Gap of an XYZ ferromagnet at its factorizing field on the pyrochlore lattice

Spins ½ sit on the pyrochlore lattice (each site has 6 neighbours). H sums a term h over the bonds: P + 3Q, where P projects on 2|↑↑⟩ − 3|↓↓⟩ and Q on the singlet. Bound the least nonzero level Δ in the limit of large tori.

All bounds are rounded outwards (lower ones down, upper ones up). The percentage width comes from the printed bounds.

In Pauli matrices, h = 1 − (51/52)XX′ − (27/52)YY′ − (1/2)ZZ′ − (5/52)(Z + Z′). The two uniform products of |↑⟩ ± (√6/3)|↓⟩ have zero energy, and overlap by 1/5 per site.

Upper bounds. Call one ground state's spin 0 and the orthogonal spin 1. Then h gives 01 the energy 51/26 and 11 the energy 1/13, with amplitude −27/26 for 01 ↔ 10 and −√6/13 for 01 ↔ 11. Waves of a few flips become orthogonal to both ground states on large tori. One flip spread evenly over all sites costs 6 × 12/13 = 72/13. The normalized uniform waves of one flip and two on bonds have the matrix [[72/13,−6√2/13], [−6√2/13,202/13]], whose lowest level gives Δ ≤ 5.50. Bloch waves of all configurations within 1 move of one flip (16 per cell, 0.04 s) give 5.50, and 99.6% of the best one's weight is on single flips. Allowing up to 4 moves gains nothing in the first 3 digits.

Lower bounds come from H² ≥ γH. In H², products of disjoint bonds are ≥ 0, and adjacent ones obey {h,h′} ≥ −c(h + h′), with c set by the worse parity sector of three spins:
on ↓↑↑, ↑↓↑, ↑↑↓, ↓↓↓: h + h′ = [[47,−39,0,−12], [−39,78,−39,0], [0,−39,47,−12], [−12,0,−12,36]]/26, {h,h′} = [[624,−1833,1665,−684], [−1833,3042,−1833,936], [1665,−1833,624,−684], [−684,936,−684,648]]/676, c = 0.8519 ≤ 0.852
Also h ≤ h² ≤ 3h. So each bond is left with γ = 1 − 10 × 0.852 ≈ −7.5, which proves nothing.

Knabe's argument squares the star of bonds at each site, which counts each adjacent pair once and each h² twice. The star of 6 has gap ≥ 1.314. Then each bond is left with γ = 1.314 + 1.314 − 3 ≈ −0.37, which proves nothing.
The triangles of bonds have gap 21/13. Square each instead, correct the count of h², and pay c for the adjacent pairs left over. Then each bond is left with γ = 2 × 21/13 − 3 − 6 × 0.852 ≈ −4.9, which proves nothing.

A semidefinite program instead splits H² − γH, sharing out its nearby products and each P and Q among clusters so that every cluster's operator is ≥ 0:
clusters added | shapes so far | unknown weights | Δ ≥ | seconds
three connected sites | 2 | 4 | 1.12 | 0.03
a site with its neighbours and all their mutual bonds | 3 | 15 | 3.71 | 0.3
loops of 3 and 6 sites | 4 | 20 | 3.78 | 0.3
all connected sets of 4 | 8 | 46 | 3.93 | 0.4
all connected sets of 5 | 18 | 164 | 5.07 | 1
two loops with a common bond, up to 7 sites | 19 | 190 | 5.34 | 1
Without the products of disjoint bonds, the last row would give 2.85.

So 5.34 ≤ Δ ≤ 5.50, a width of 2.9% of the upper bound.